Charge transfer with six strictly correlated electrons on 9 sites of a square lattice

A finite lattice model has six electrons, at most two per site. The sites are A (0,0), B (1,0), C (2,0), D (3,0), E (1,1), F (2,1), G (3,1), H (1,2), J (2,2):

  A B C D
    E F G
    H J

The softened Coulomb pair energy 500/√(r² + 9) is rounded to w = 158, 151, 139, 134, 121, 118, 115 at squared distances r² = 1, 2, 4, 5, 8, 9, 10. A pair on one site has w = 167. For 0 ≤ x ≤ 1 the mean occupations are ρ = A 0.3, B 0.3 + x, C 0.4, D 0.4, E 0.5, F 0.8, G 0.5, H 0.8, J 2 − x. A plan is a mixture of configurations (lists of occupied sites) with these means, and V(x) is the least mean repulsion of any plan.

The pair energies are
    A   B   C   D   E   F   G   H   J
A 167 158 139 118 151 134 115 134 121
B     167 158 139 158 151 134 139 134
C         167 158 151 158 151 134 139
D             167 134 151 158 121 134
E                 167 158 139 158 151
F                     167 158 151 158
G                         167 134 151
H                             167 158
J                                 167

Lower bounds. For a potential u on the sites, let c be the least of repulsion minus summed u over the 1554 configurations. Averaging over a plan gives V(x) ≥ c + Σ u_i ρ_i(x), a line of slope u_B − u_J. Each u below is optimal at the stated x, and a configuration that attains c is in brackets.
1. At x = 0, u = (0, 69, 90, 41, 120, 145, 90, 103, 130) has c = 2209 − 640 = 1569 (ACFFJJ) and Σuρ = 636.5 − 61x, so V ≥ 2205.5 − 61x.
2. At x = 1, u = (0, 65, 68, 11, 92, 99, 38, 49, 58) has c = 2101 − 282 = 1819 (ABDFHJ) and Σuρ = 350.5 + 7x, so V ≥ 2169.5 + 7x.
3. Lines 1 and 2 cross at x ≈ 0.53, where u = (0, 71, 84, 35, 110, 127, 72, 85, 102) has c = 2135 − 470 = 1665 (ACFGHJ) and Σuρ = 533.5 − 31x, so V ≥ 2198.5 − 31x.
4. Lines 1 and 3 cross at x ≈ 0.23, where u = (0, 69, 86, 37, 114, 133, 78, 91, 110) has c = 2209 − 572 = 1637 (ACFFJJ) and Σuρ = 565.1 − 41x, so V ≥ 2202.1 − 41x.
5. Lines 2 and 3 cross at x ≈ 0.76, where u = (0, 69, 80, 27, 98, 113, 54, 63, 78) has c = 2112 − 365 = 1747 (ABDFJJ) and Σuρ = 436.3 − 9x, so V ≥ 2183.3 − 9x.
6. Lines 1 and 4 cross at x = 0.17, where u = (0, 69, 84, 35, 120, 139, 84, 103, 124) has c = 2112 − 519 = 1593 (ACGHJJ) and Σuρ = 611.9 − 55x, so V ≥ 2204.9 − 55x.
7. Lines 3 and 4 cross at x = 0.36, where u = (0, 71, 88, 39, 114, 131, 76, 89, 106) has c = 2135 − 490 = 1645 (ACFGHJ) and Σuρ = 555.1 − 35x, so V ≥ 2200.1 − 35x.
8. Lines 3 and 5 cross at x ≈ 0.69, where u = (0, 71, 84, 33, 108, 125, 68, 81, 98) has c = 2209 − 530 = 1679 (ACFFJJ) and Σuρ = 516.9 − 27x, so V ≥ 2195.9 − 27x.
9. Lines 2 and 5 cross at x ≈ 0.86, where u = (0, 65, 70, 15, 94, 103, 42, 55, 66) has c = 2101 − 304 = 1797 (ABDFHJ) and Σuρ = 379.9 − x, so V ≥ 2176.9 − x.
10. Lines 4 and 7 cross at x ≈ 0.33, where u = (0, 69, 86, 37, 114, 131, 76, 91, 108) has c = 2135 − 492 = 1643 (ACFGHJ) and Σuρ = 558.5 − 39x, so V ≥ 2201.5 − 39x.
11. Lines 2 and 9 cross at x ≈ 0.93, where u = (0, 65, 68, 11, 94, 101, 38, 53, 62) has c = 2101 − 292 = 1809 (ABDFHJ) and Σuρ = 364.3 + 3x, so V ≥ 2173.3 + 3x.

Upper bounds. At both ends, and wherever the highest line changes, a plan attains it:
x = 0: 0.3 BDFHJJ + 0.3 CEGHJJ + 0.2 AEFGJJ + 0.1 ADFHJJ + 0.1 CFFHJJ costs 0.3·2187 + 0.3·2232 + 0.2·2184 + 0.1·2118 + 0.1·2312 = 2205.5.
Lines 1 and 6, x = 0.6/6 = 0.1: 0.3 BDFHJJ + 0.2 CEGHJJ + 0.1 ADFHJJ + 0.1 AEFGJJ + 0.1 AFFGHJ + 0.1 BCFHJJ + 0.1 CEEGJJ costs 0.3·2187 + 0.2·2232 + 0.1·2118 + 0.1·2184 + 0.1·2182 + 0.1·2236 + 0.1·2249 = 2199.4.
Lines 6 and 4, x = 2.8/14 = 0.2: 0.2 ADFHJJ + 0.2 BDFHJJ + 0.2 CEEGJJ + 0.1 AFFGHJ + 0.1 BCFHJJ + 0.1 BCGHJJ + 0.1 BEFGHJ costs 0.2·2118 + 0.2·2187 + 0.2·2249 + 0.1·2182 + 0.1·2236 + 0.1·2181 + 0.1·2232 = 2193.9.
Lines 4 and 10, x = 0.6/2 = 0.3: 0.2 ADEFJJ + 0.2 BCGHJJ + 0.2 BEFGHJ + 0.1 ADFHJJ + 0.1 BCFHJJ + 0.1 BDFHJJ + 0.1 CEFGHJ costs 0.2·2141 + 0.2·2181 + 0.2·2232 + 0.1·2118 + 0.1·2236 + 0.1·2187 + 0.1·2249 = 2189.8.
Lines 10 and 7, x = 1.4/4 = 0.35: 0.25 ADEFJJ + 0.2 BCGHJJ + 0.2 BEFGHJ + 0.1 BCFHJJ + 0.1 BDFHJJ + 0.05 ADFFHJ + 0.05 BCGHHJ + 0.05 CEFGHJ costs 0.25·2141 + 0.2·2181 + 0.2·2232 + 0.1·2236 + 0.1·2187 + 0.05·2141 + 0.05·2164 + 0.05·2249 = 2187.85.
Lines 7 and 3, x = 1.6/4 = 0.4: 0.2 ADEFJJ + 0.2 BCGHJJ + 0.2 BEFGHJ + 0.1 ADFFHJ + 0.1 BCFHJJ + 0.1 BCGHHJ + 0.1 BDEFJJ costs 0.2·2141 + 0.2·2181 + 0.2·2232 + 0.1·2141 + 0.1·2236 + 0.1·2164 + 0.1·2212 = 2186.1.
Lines 3 and 8, x = 2.6/4 = 0.65: 0.2 BBFGHJ + 0.15 ACFGHJ + 0.15 ADEFJJ + 0.15 BCEGHJ + 0.15 BDEFHJ + 0.1 BCFHJJ + 0.05 BBDHJJ + 0.05 BDEFJJ costs 0.2·2193 + 0.15·2135 + 0.15·2141 + 0.15·2189 + 0.15·2195 + 0.1·2236 + 0.05·2131 + 0.05·2212 = 2178.35.
Lines 8 and 5, x = 12.6/18 = 0.7: 0.2 BBFGHJ + 0.2 BCEGHJ + 0.2 BDEFHJ + 0.1 ACFFJJ + 0.1 ACFGHJ + 0.1 ADEFJJ + 0.1 BBDHJJ costs 0.2·2193 + 0.2·2189 + 0.2·2195 + 0.1·2209 + 0.1·2135 + 0.1·2141 + 0.1·2131 = 2177.
Lines 5 and 9, x = 6.4/8 = 0.8: 0.3 BCEGHJ + 0.2 ADEFJJ + 0.2 BBDFHJ + 0.2 BBFGHJ + 0.1 ACFFHJ costs 0.3·2189 + 0.2·2141 + 0.2·2166 + 0.2·2193 + 0.1·2194 = 2176.1.
Lines 9 and 11, x = 3.6/4 = 0.9: 0.3 BCEGHJ + 0.2 BBDFHJ + 0.2 BBFGHJ + 0.1 ABDFHJ + 0.1 ACEFJJ + 0.1 ADEFFJ costs 0.3·2189 + 0.2·2166 + 0.2·2193 + 0.1·2101 + 0.1·2196 + 0.1·2178 = 2176.
Lines 11 and 2, x = 3.8/4 = 0.95: 0.3 BCEGHJ + 0.2 BBFGHJ + 0.15 ABDFHJ + 0.15 BBDFHJ + 0.1 ACEFFJ + 0.05 ADEFFJ + 0.05 BBDEJJ costs 0.3·2189 + 0.2·2193 + 0.15·2101 + 0.15·2166 + 0.1·2235 + 0.05·2178 + 0.05·2168 = 2176.15.
x = 1: 0.2 ABDFHJ + 0.2 BBDFHJ + 0.2 BBFGHJ + 0.2 BCEGHJ + 0.1 ACEFFJ + 0.1 BCEEGJ costs 0.2·2101 + 0.2·2166 + 0.2·2193 + 0.2·2189 + 0.1·2235 + 0.1·2232 = 2176.5.
Mixing neighbouring plans attains it in between, so V is exact throughout. Its greatest sag below its end-to-end chord is 8.3, and relative to that the largest gap was 107% with 2 lines, 19% with 3 or 4, 6.0% with 5 to 8 and 1.2% with 9 or 10.

At a kink two potentials are optimal, so their difference stops a combination of counts n from fluctuating:
x | slope | in every optimal plan
0.1 | −61 → −55 | n(ABEH) = 2
0.2 | −55 → −41 | 4n(CD) + 3n(AB) − 3n(H) − 4n(J) = −4
0.3 | −41 → −39 | n(FGJ) = 3
0.35 | −39 → −35 | n(BCD) − n(HJ) = −1
0.4 | −35 → −31 | n(AB) = 1
0.65 | −31 → −27 | 2n(ABC) + n(DEF) = 5
0.7 | −27 → −9 | 10n(A) + 9n(B) + 8n(C) + 7n(D) + 5n(E) + 4n(F) + 3n(G) + n(H) = 26
0.8 | −9 → −1 | 6n(A) + 4n(BE) + 2n(H) + n(CF) = 11, and also n(HJ) = 2
0.9 | −1 → 3 | 2n(ABE) + n(CFH) = 6
0.95 | 3 → 7 | 2n(HJ) + n(EF) = 5
For any bias b between −27 and −9, V(x) − bx is least at x = 0.7.